Cutting a C₁₄H₈ hydrocarbon with two pentagons and two hexagons into fragments: lower bounds in the Hubbard model

The molecule is C₁₄H₈, with the SMILES C1=CC2=CC3=CC=CC4=CC(=C1)C2=C34. Its 14 carbons, numbered in that order, have one π orbital each, and the 17 bonds are 1–2–…–12, 13–14, 1–12, 3–13, 5–14, 9–14 and 11–13. The Hamiltonian is H = −Σ tᵢⱼhᵢⱼ + U Σ nᵢ↑nᵢ↓, where hᵢⱼ = Σσ (c†ᵢσ cⱼσ + h.c.) hops along a bond. The hopping tᵢⱼ is 1.1 on 13–14, 0.9 on 3–13, 5–14, 9–14 and 11–13, and 1 on the other bonds, with U = 2.

We bound E₀, the lowest energy of this finite lattice model with 14 π electrons, using interacting pieces of at most six atoms.

Bounds are rounded outwards (lower ones down, upper ones up), unless marked “about”. Gaps and percentages come from the printed numbers.

From above, the best determinant found, which breaks spin symmetry with |n↑ − n↓| up to 0.32, gives −12.080 and a matrix-product state of bond dimension 200 gives E₀ ≤ −12.910, with a hopping energy of −18.2. For a lower bound, put xᵢ = nᵢ − 1 and qᵢ = xᵢ²/2. Since Σxᵢ = 0, the on-site terms equal 2Σqᵢ, and any multiple μΣxᵢ can be subtracted. If H is cut into pieces, E₀ is at least the sum of their lowest eigenvalues, each taken over all electron numbers N and spins S (Anderson's bound).

Start with the connected triples. Each term is shared equally among those of the 26 pieces that contain it. Here μ = 0. Like pieces share a row.

piece | how many | N, S | energy ≥
−(1/2)h₁₂ − (1/3)h₂₃ + (2/3)q₁ + (1/2)q₂ + (2/7)q₃ | 4 | 3, 1/2 | −0.9252
−(1/2)(h₁₂ + h₁,₁₂) + (2/3)q₁ + (1/2)(q₂ + q₁₂) | 2 | 3, 1/2 | −1.0971
−(1/3)(h₂₃ + h₃₄) + 0.5q₂ + (2/7)q₃ + 0.4q₄ | 4 | 3, 1/2 | −0.7319
−(1/3)h₂₃ − 0.225h₃,₁₃ + 0.5q₂ + (2/7)q₃ + (2/9)q₁₃ | 4 | 3, 1/2 | −0.6172
−(1/3)(h₃₄ + h₄₅) + (2/7)(q₃ + q₅) + 0.4q₄ | 2 | 3, 1/2 | −0.7545
−(1/3)h₃₄ − 0.225h₃,₁₃ + (2/7)q₃ + 0.4q₄ + (2/9)q₁₃ | 4 | 3, 1/2 | −0.6338
−0.225(h₃,₁₃ + h₁₁,₁₃) + (2/7)(q₃ + q₁₁) + (2/9)q₁₃ | 2 | 3, 1/2 | −0.4927
−0.225h₃,₁₃ − 0.275h₁₃,₁₄ + (2/7)q₃ + (2/9)(q₁₃ + q₁₄) | 4 | 3, 1/2 | −0.5772

So E₀ ≥ −4×0.9252 − 2×1.0971 − 4×0.7319 − 4×0.6172 − 2×0.7545 − 4×0.6338 − 2×0.4927 − 4×0.5772 = −18.6298. The pieces' ground states disagree: ⟨h₂₃⟩ is 1.08 in {1, 2, 3} but 1.60 in {2, 3, 13} (the symmetry-averaged trial state has 1.11), and ⟨q₁₃⟩ is 0.101 in {3, 4, 13} but 0.215 in {11, 13, 14} (the trial state has 0.205). Moving a little of a term to the piece where it contributes the higher energy raises the sum.

The next table tunes the shares, then adds a free-electron piece that spans the whole graph (its minimum is −Σ|one-electron levels|), and then lets overlapping pieces trade terms Sᵢ·Sⱼ, xᵢxⱼ and longer hops that cancel in the sum. Each entry has its own tuned μ.

pieces | how many | atoms in each | equal | tuned | free piece | trades | gap/hopping energy | seconds
bonds | 17 | 2 | −27.14 | −27.13 | −17.43 | −17.43 | 25% | 1.0
stars (an atom and its neighbours) | 14 | 3–4 | −16.68 | −15.31 | −15.02 | −14.85 | 11% | 2.0
connected triples | 26 | 3 | −18.63 | −17.65 | −15.67 | −15.50 | 14% | 3.3
pentagons and hexagons | 4 | 5–6 | −15.67 | −15.30 | −14.64 | −14.44 | 8.4% | 5.9
connected sets of four | 46 | 4 | −18.83 | −15.09 | −14.86 | −14.34 | 7.9% | 10
bonds with all their neighbours | 17 | 4–6 | −16.72 | −14.89 | −14.69 | −13.71 | 4.4% | 26

For the bonds with all their neighbours, the three steps remove 48%, 5% and 26% of the equal shares' gap. The connected sets of four end above the pentagons and hexagons, although the latter have up to six atoms. Without the free piece, the tuned bonds do worse than simply dropping U, which gives about −19.15.

Here is a whole certificate on the pentagons and hexagons, with the shares from the column “trades” rounded. Here μ = −0.21. Copies are images under the symmetries of H. A piece's slack is its mean in the symmetry-averaged trial state less its bound.

piece | copies | N, S | energy ≥ | slack
−0.92(h₁₂ + h₁,₁₂) + 0.1(h₁₃ + h₁,₁₁) − 0.04h₁,₁₃ − 0.58(h₂₃ + h₁₁,₁₂) − 0.14(h₂,₁₁ + h₃,₁₂) + 0.02h₂,₁₂ − 0.03(h₂,₁₃ + h₁₂,₁₃) − 0.16h₃,₁₁ − 0.09(h₃,₁₃ + h₁₁,₁₃) + 2(q₁ + q₂ + q₁₂) + 1.08(q₃ + q₁₁) + 0.28q₁₃ + 0.24x₁ + 0.28(x₂ + x₁₂) + 0.06(x₃ + x₁₁) − 0.13x₁₃ + 0.18(x₃x₁₃ + x₁₁x₁₃) − 0.1(S₃·S₁₃ + S₁₁·S₁₃) | 2 | 6, 1 | −2.384 | 0.245
−0.52(h₃₄ + h₄₅) + 0.03h₃₅ − 0.35(h₃,₁₃ + h₅,₁₄) − 0.08(h₃,₁₄ + h₅,₁₃) − 0.01(h₄,₁₃ + h₄,₁₄) − 0.31h₁₃,₁₄ + 0.92(q₃ + q₅) + 2q₄ + 0.86(q₁₃ + q₁₄) + 0.03(x₃ + x₅) + 0.13x₄ − 0.03(x₁₃ + x₁₄) − 0.18(x₃x₁₃ + x₅x₁₄) + 0.1(S₃·S₁₃ + S₅·S₁₄) | 2 | 5, 1/2 | −1.369 | 0.365
−0.08(h₁₂ + h₁,₁₂ + h₆₇ + h₇₈) − 0.1(h₁₃ + h₁,₁₁ + h₅₇ + h₇₉) + 0.04(h₁,₁₃ + h₇,₁₄) − 0.42(h₂₃ + h₅₆ + h₈₉ + h₁₁,₁₂) + 0.14(h₂,₁₁ + h₃,₁₂ + h₅₈ + h₆₉) − 0.02(h₂,₁₂ + h₆₈) + 0.03(h₂,₁₃ + h₆,₁₄ + h₈,₁₄ + h₁₂,₁₃) − 0.48(h₃₄ + h₄₅ + h₉,₁₀ + h₁₀,₁₁ + h₁₃,₁₄) − 0.03(h₃₅ + h₉,₁₁) + 0.16(h₃,₁₁ + h₅₉) − 0.46(h₃,₁₃ + h₅,₁₄ + h₉,₁₄ + h₁₁,₁₃) + 0.08(h₃,₁₄ + h₅,₁₃ + h₉,₁₃ + h₁₁,₁₄) + 0.01(h₄,₁₃ + h₄,₁₄ + h₁₀,₁₃ + h₁₀,₁₄) − 0.03(x₁ + x₇) − 0.07(x₂ + x₆ + x₈ + x₁₂) + 0.12(x₃ + x₅ + x₉ + x₁₁) + 0.08(x₄ + x₁₀) + 0.4(x₁₃ + x₁₄) | 1 | free | −6.983 | 0.358

So E₀ ≥ −2×2.384 − 2×1.369 − 6.983 = −14.489. The slacks of all copies add up to 1.578, which is this certificate's gap up to rounding, and 46% of that lies in the piece on {3, 4, 5, 13, 14} and its image. The best entry in the table of all the cuts gives −13.71 ≤ E₀ ≤ −12.910.